Delsarte–Yudin bounds for 59 axes on ℝP³ with the Hertzian repulsion max(0, 1 − r/0.8)^(5/2)

N = 59 undirected axes in ℝ⁴ act as classical particles. Two at an angle θ have the distance r = sin θ. (As unit quaternions they are orientations of a rigid body, and θ is half the rotation angle.) The energy E sums max(0, 1 − r/0.8)^(5/2) over all 1711 pairs, and E₀ is its minimum. Particles may coincide.

Bounds are rounded outwards (lower ones down, upper ones up). Gaps and the slack on the trial come from the printed bounds.

Write max(0, 1 − r/0.8)^(5/2) as f(t), with t = cos²θ. The zonal polynomials of ℝP³ are P₁ = (4t − 1)/3, P₂ = (16t² − 12t + 1)/5, P₃ = (64t³ − 80t² + 24t − 1)/7, P₄ = (256t⁴ − 448t³ + 240t² − 40t + 1)/9, P₅ = (1024t⁵ − 2304t⁴ + 1792t³ − 560t² + 60t − 1)/11, … By the addition theorem, each structure factor S_k = 1 + (2/59) Σ_pairs P_k(t) is a sum of squares. For h = Σ c_k P_k,
E = 1740.5 c₀ − 29.5 h(1) + Σ_pairs (f − h) + 29.5 Σ_(k≥1) c_k S_k,
so E₀ ≥ 1740.5 c₀ − 29.5 h(1) if h ≤ f and c₁, c₂, … ≥ 0. Numerically f = 0.0165 + 0.116 P₁ + 0.193 P₂ + 0.174 P₃ + 0.106 P₄ + 0.0617 P₅ + 0.0475 P₆ + 0.0376 P₇ + 0.0268 P₈ + … No coefficient with 1 ≤ k ≤ 20 is below −10⁻⁵.

Linear programs find h, and interval arithmetic proves h ≤ f. The dual optimum (uncertified) gives a particle w partners at each contact point t, and its first negative S_k shows the least degree worth trying next. Up to degree 1 nothing beats h = 0 noticeably.
degree | t (w) with w ≥ 0.01 | f(t) | lower bound | next S_k ≤ −0.002 (k ≤ 20) | seconds
2 | 0 (28.3), 0.464 (29.7) | 0, 0.002 | 1.8 | S₃ = −6.0 | 0.05
3 | 0.084 (40.5), 0.589 (17.5) | 0, 0.018 | 9.10 | S₄ = −3.2 | 0.09
4 | 0 (17.5), 0.201 (27.9), 0.645 (12.6) | 0, 0, 0.033 | 12.224 | S₅ = −0.41 | 0.06
5 | 0 (16.9), 0.188 (27), 0.493 (3.9), 0.663 (10.2) | 0, 0, 0.004, 0.039 | 12.248 | S₇ = −2.0 | 0.07
7 | 0.012 (20.4), 0.218 (25.1), 0.449 (0.55), 0.651 (12) | 0, 0, 0.001, 0.035 | 12.349 | S₈ = −1.1 | 0.07
9 | 0.012 (19.9), 0.199 (23.3), 0.438 (4.4), 0.664 (10.5) | 0, 0, 0.001, 0.04 | 12.367 | S₁₀ = −0.75 | 0.07
12 | 0 (9.1), 0.028 (11.5), 0.204 (22.8), 0.433 (3.9), 0.662 (10.7) | 0, 0, 0, 0.001, 0.039 | 12.371 | S₁₃ = −0.96 | 0.08
20 | 0.009 (18.2), 0.09 (3.5), 0.209 (21.8), 0.433 (3.7), 0.661 (10.7) | 0, 0, 0, 0.001, 0.039 | 12.373 | – | 0.1

The best of 300 descents has, numerically, 9 kinds of site, with t from 0 to 0.752. Its S_k start 0.00019, 0.00043, 0.0012, 0.0054, 0.43, 3.9, 0.19, 0.17. Its verified energy gives 12.373 ≤ E₀ ≤ 12.476. Relative to the upper bound, the gap is 86% at degree 2, 27% at 3, 2.0% at 4, 1.8% at 5, 1.0% at 7, 0.87% at 9, 0.84% at 12 and 0.83% at 20.

A short certificate is exactly
h = 0.014029 + 0.0959 P₁ + 0.14859 P₂ + 0.10984 P₃ + 0.03645 P₄ + 0.00296 P₇ + 0.00083 P₈,
with h ≤ f proved on 31 subintervals. It has h(1) = 0.408599 against f(1) = 1, so E₀ ≥ 12.363. Its slack on the trial is 0.113. From unrounded values, the S_k supply 29.4% of that, including S₃ (3.5%), S₄ (5.1%), S₇ (14.9%) and S₈ (3.7%). The table shares out the rest, assigning the trial's pairs to the nearest local minimum of f − h.
t | P₁, P₂, P₃, P₄, P₇, P₈ | f | h | pairs | share of slack
0.013 | −0.316, 0.169, −0.1, 0.058, 0.01, −0.022 | 0 | −0.000004 | 722 | 15.3%
0.199 | −0.068, −0.151, 0.159, −0.065, −0.059, −0.0004 | 0 | −0.000002 | 616 | 27.0%
0.437 | 0.249, −0.238, −0.064, 0.145, 0.014, 0.075 | 0.000960 | 0.000959 | 35 | 1.3%
0.664 | 0.552, 0.017, −0.228, −0.126, 0.017, −0.09 | 0.039814 | 0.039813 | 338 | 27.0%

The same h gives E₀ ≥ 0.0070145N² − 0.2042995N for every N.
N | lower | upper
57 | 11.145 | 11.279
58 | 11.747 | 11.886
59 | 12.363 | 12.476
60 | 12.9942 | 13.0472
61 | 13.638 | 13.748